Certified bond orders and spin densities of the cation of 1,3,5-triazine in the Hubbard model

The neutral parent is C₃H₃N₃, with the SMILES c1ncncn1. Its six heavy atoms, numbered in that order, have one π orbital each, and the six bonds are 1–2–3–4–5–6 and 1–6. The Hamiltonian is H = −t Σ hᵢⱼ + Σ εᵢnᵢ + U Σ nᵢ↑nᵢ↓, where hᵢⱼ = Σσ (c†ᵢσ cⱼσ + h.c.) hops along a bond. Here t = 1 and U = 4, so energies are in units of t. The site energy εᵢ is −0.5 on nitrogens 2, 4 and 6, and 0 elsewhere.

Consider the lowest state of this finite lattice model with five π electrons and total spin S = Sᶻ = 1/2, or the equal mixture if there are several. We bound its expectation values of six local operators X, such as h₁₂, Sᶻ₂, n₁↑n₁↓ and S₁·S₂. A bond's order is ⟨hᵢⱼ⟩/2.

Bounds are rounded outwards (lower ones down, upper ones up, after a tiny safety margin that can shift even round values). Ratios and percentages come from the printed numbers.

The Hückel levels are −2.266, −1.281 (twice), 0.781 (twice) and 1.766, so five free electrons leave an open shell, with three in the two orbitals at −1.281. A Lanczos vector of spin 1/2 over 300 determinants shows that the lowest doublet has ⟨H⟩ ≤ −5.6462, against −4.7797 for the best determinant found, a correlation energy of 0.8665. So that doublet's ⟨X⟩ lies between the least and greatest values over all moments that obey its ceiling on ⟨H⟩, make ⟨A†B⟩ a positive semidefinite matrix, and have ⟨A†Z⟩ = 0 for Z = Σnᵢ − 5 and the total Sᶻ − 1/2 and S⁺. They are also invariant under the six permutations of the atoms that preserve H. A and B run over 1, cᵢσ, nᵢ, nᵢ↑nᵢ↓, cᵢ↑cᵢ↓ and the spins Sᵢ and the families below, together with adjoints, spin-rotated images and i ↔ j.

level | added | moments | ⟨H⟩ ≥ | room under the ceiling | room/correlation energy | seconds for all X
1 | nᵢ↓cᵢ↑ on the 6 atoms | 72 | −6.4180 | 0.7718 | 89% | 1.4
2 | Sᶻᵢcⱼ↑ + S⁻ᵢcⱼ↓ on the 6 bonds; Sᶻᵢcₖ↑ + S⁻ᵢcₖ↓ on the 6 pairs i, k two bonds apart | 226 | −5.9701 | 0.3239 | 37% | 6.2
3 | c†c and cc on all 15 pairs (the D, Q and G conditions); nᵢcⱼ↑ on the 6 bonds; c†ⱼ↓cᵢ↑cᵢ↓ on the 6 bonds; the spin-½ parts of c†cc, one factor per atom, on the 6 connected triples | 955 | −5.7239 | 0.0777 | 9.0% | 150
4 | stationarity conditions, ⟨[H, A†B]⟩ = 0, true of any eigenstate, for A and B of the form cᵢ↑ or nᵢ↓cᵢ↑ | 955 | −5.7205 | 0.0743 | 8.6% | 140

Each end of each interval on ⟨X⟩ has its own verified certificate.

X | level 1 | level 2 | level 3 | level 4 | symmetry-averaged trial state
h₁₂ | [0.75, 1.15] | [0.81, 1.12] | [0.888, 1.050] | [0.945, 1.009] | 0.982
Sᶻ₁ | [−0.13, 0.29] | [−0.10, 0.24] | [−0.009, 0.143] | [0.020, 0.114] | 0.064
Sᶻ₂ | [−0.13, 0.30] | [−0.07, 0.26] | [0.023, 0.176] | [0.053, 0.147] | 0.103
n₁↑n₁↓ | [−0.001, 0.138] | [0.007, 0.108] | [0.0247, 0.0794] | [0.0437, 0.0593] | 0.0524
n₂↑n₂↓ | [0.000, 0.182] | [0.016, 0.149] | [0.0421, 0.1127] | [0.0673, 0.0879] | 0.0790
S₁·S₂ | [−0.52, 0.27] | [−0.303, −0.113] | [−0.248, −0.174] | [−0.235, −0.177] | −0.206

Stationarity narrows the intervals by 22% for S₁·S₂ up to 71% for n₁↑n₁↓.

A worse trial state raises the ceiling. At level 3 the interval for h₁₂ then grows like this:

ceiling raised by | room | interval | width/√room
0 | 0.0777 | [0.888, 1.050] | 0.58
0.08 | 0.1577 | [0.847, 1.077] | 0.58
0.2 | 0.2777 | [0.799, 1.102] | 0.57
1 | 1.0777 | [0.582, 1.163] | 0.56

From the first row to the third, the width goes as the room to the power 0.49, near the ½ expected if the least energy at fixed ⟨X⟩ is quadratic in ⟨X⟩.